The transverse-field Ising model on a tube of 3 stacked pentagons, at Γ = 3

With Pauli matrices on 15 sites, H = C − Γ Σ Xᵢ and C = Σ J ZᵢZⱼ over 25 bonds:
J = −1 on the path 1–2–…–5, the path 6–7–…–10, the path 11–12–…–15, 1–5, 1–6, 2–7, 3–8, 4–9, 5–10, 6–10, 6–11, 7–12, 8–13, 9–14, 10–15, 11–15
Bound the lowest energy E₀.

Bounds are rounded outwards (lower ones down, upper ones up), and the values g(b) are rounded down before they are summed. Errors come from the printed bounds.

C is least, −25, in 2 configurations, such as all up. So −25 − 15×3 = −70 ≤ E₀ ≤ −45, the energy with every X = 1. Give each site half of its bonds' energy, of size at most ½Σ|J|. Xᵢ anticommutes with that, so E₀ ≥ −10×√(3² + 1.5²) − 5×√(3² + 2²) ≥ −51.569.

No off-diagonal element is positive, so E₀ ≥ min Hψ/ψ over configurations, for any ψ > 0 (Barta). Take ψ = r^(C/2) with r = 0.846. If flipping site i raises C by 2bᵢ, then Hψ/ψ = Σ g(bᵢ) with g(b) = −b/2 − 3×0.846ᵇ, which is at least −3.537 at b = 4, −3.317 at 3, −3.148 at 2, −3.038 at 1, −3 at 0, −3.047 at −1, −3.192 at −2, −3.455 at −3, −3.857 at −4. The worst configuration at 8 of the 21 values of C:
C | configurations | down spins of the worst | Hψ/ψ
−25 | 2 | {} | 5g(4) + 10g(3) ≥ −50.855
−19 | 20 | {1} | 4g(4) + 7g(3) + g(2) + 2g(1) + g(−3) ≥ −50.046
−17 | 30 | {6} | 2g(4) + 8g(3) + 2g(2) + 2g(1) + g(−4) ≥ −49.839
−7 | 1740 | {1,3,11} | 3g(4) + 2g(3) + g(2) + 4g(1) + g(0) + g(−1) + 3g(−3) ≥ −48.957
−1 | 5290 | {1,3,11,13} | 3g(4) + 4g(1) + 2g(0) + 2g(−1) + 4g(−3) ≥ −48.677
7 | 1780 | {1,3,7,11,13} | 2g(4) + 4g(1) + 2g(−2) + 6g(−3) + g(−4) ≥ −50.197
15 | 80 | {1,3,7,9,11,13} | g(2) + 2g(1) + 2g(−1) + g(−2) + 6g(−3) + 3g(−4) ≥ −50.811
19 | 10 | {1,3,7,9,10,11,13} | 4g(−1) + 2g(−2) + 6g(−3) + 3g(−4) ≥ −50.873
The other 13 values of C give at least −50.672, so Barta's bound is E₀ ≥ −50.873.

The eigenvector certifies −47.33583 ≤ E₀ ≤ −47.33582. It has mean X ≈ 0.93, and weight ≈ 0.0092 on the 2 minima of C. Optimized Barta and Rayleigh bounds, with sizes counted after symmetry, and errors from that upper end relative to the 2.33582 that it gains below −45:
  log ψ ∝ C (1 parameter): −50.854 (151%) and −47.224 (4.8%)
  a weight per bond (3 parameters, 0.1 s): −50.679 (143%) and −47.225 (4.7%)
  + ZᵢZⱼ at distance 2 (7 parameters, 0.2 s): −48.435 (47%) and −47.322 (0.59%)
  + all ZᵢZⱼ (10 parameters, 0.2 s): −47.734 (17%) and −47.3341 (0.074%)
  + any function of each bᵢ (13 parameters, 0.2 s): −47.507 (7.3%) and −47.33503 (0.034%)
Minimizing ⟨H⟩ subject only to ⟨O†O⟩ ≥ 0 needs no enumeration. It gives −47.495 (6.8%; 32 moments) with O spanned by 1 and single Paulis, −47.495 (6.8%; 70 moments) with bond ZZ too and −47.349 (0.56%; 445 moments, 2 s) with all bond strings.

The two simple lower bounds at other fields, each retuned:
Γ | anticommutation ≥ | r | Barta ≥ | E₀ ≤
0.25 | −25.29 | 0.441 | −25.27 | −25.14
1 | −29.21 | 0.66 | −28.83 | −27.31
10 | −152.11 | 0.9507 | −151.78 | −150.62